Frustrating spins 1/2 on an 11-site fragment of the body-centred cubic lattice

All 11 sites have spin s = 1/2. H = Σ J Sᵢ·Sⱼ over 19 bonds:
J = 1 on 1–2, 2–6, 2–7, 3–8, 4–8, 5–8, 8–9, 8–10, 8–11
J = −1 on 1–3, 1–4, 2–8, 3–6, 4–7, 6–9, 7–9
J = x on 1–5, 6–10, 7–11
As x rises from 0, bound the first point x* at which the ground state's total spin changes.

Bounds are rounded outwards (lower ones down, upper ones up), and the intercepts and slopes of the states' lines are rounded up. Percentages come from the printed bounds.

Write H = A + xB. For x ≤ 0, Lieb–Mattis applies to the sublattices {1,3…7,9,10,11} and {2,8}, of spins 9×1/2 = 9/2 and 2×1/2 = 1, so S = 7/2. Let E be the lowest energy with S = 7/2, and F that of the other 5 sectors. Certified diagonalization (<0.1 s) gives, at x = 0:
S | multiplets | energy ≥ | slope ⟨B⟩ ≤
1/2 | 132 | −3.276 | −1.032
3/2 | 165 | −3.899 | −0.682
5/2 | 110 | −4.343 | −0.109
7/2 | 44 | −4.761 | 0.695
9/2 | 10 | −2.665 | 0.738
11/2 | 1 | 0.499 | 0.751

Split B into solvable pieces:
  S₁·S₅ ≥ −(1/2)×(1/2 + 1) = −0.75; likewise S₆·S₁₀ and S₇·S₁₁
So B ≥ −3×0.75 = −2.25. By Weyl, F ≥ −4.343 − 2.25x while E's state at x = 0 gives E ≤ −4.76 + 0.695x, so x* ≥ 0.417/2.945 ≥ 0.141.

E and F are concave, so they lie above their chords and below their states' lines ⟨A⟩ + x⟨B⟩. The spin holds while one of E's lines is under F's chords, and has changed once one of F's lines is under E's chords. A coarse scan first finds the spin changed at x = 0.5, so start there.
x = 0.5: E ≥ −4.419 with line −4.754 + 0.672x, and F ≥ −4.426 (S = 5/2) with line −4.314 − 0.221x.
  −4.754 + 0.672x minus F's chord is −0.411 at 0 and 0.008 at 0.5, so x* ≥ 0.5×0.411/0.419 ≥ 0.4904.
  −4.314 − 0.221x minus E's chord is 0.447 at 0 and −0.0055 at 0.5, so x* ≤ 0.5×0.447/0.4525 ≤ 0.4940.
x = 0.492: E ≥ −4.4243 with line −4.7549 + 0.6722x, and F ≥ −4.4236 (S = 5/2) with line −4.3155 − 0.2195x.
  [0, 0.492] is safe: at worst, at 0.492, −4.4241 < −4.4236.
  −4.7549 + 0.6722x minus F's chord is −0.0005776 at 0.492 and 0.0072 at 0.5, so x* ≥ 0.492 + 0.008×0.0005776/0.0077776 ≥ 0.4925.
  −4.3155 − 0.2195x minus E's chord is 0.000806 at 0.492 and −0.00625 at 0.5, so x* ≤ 0.492 + 0.008×0.000806/0.007056 ≤ 0.4930.

So 0.4925 ≤ x* ≤ 0.4930. The width is 0.10% of the lower end, and Weyl's bound reached 29% of that end. To first order in x, S = 5/2 would cross at (−4.343 + 4.761)/(0.695 + 0.109) ≈ 0.520. Classical spins start to cant near 0.478. Further diagonalization finds a ground state with S = 5/2 at x = 0.494 and 0.5; S = 3/2 at x = 1; S = 1/2 at x = 1.5, 2, 3, 5 and 10.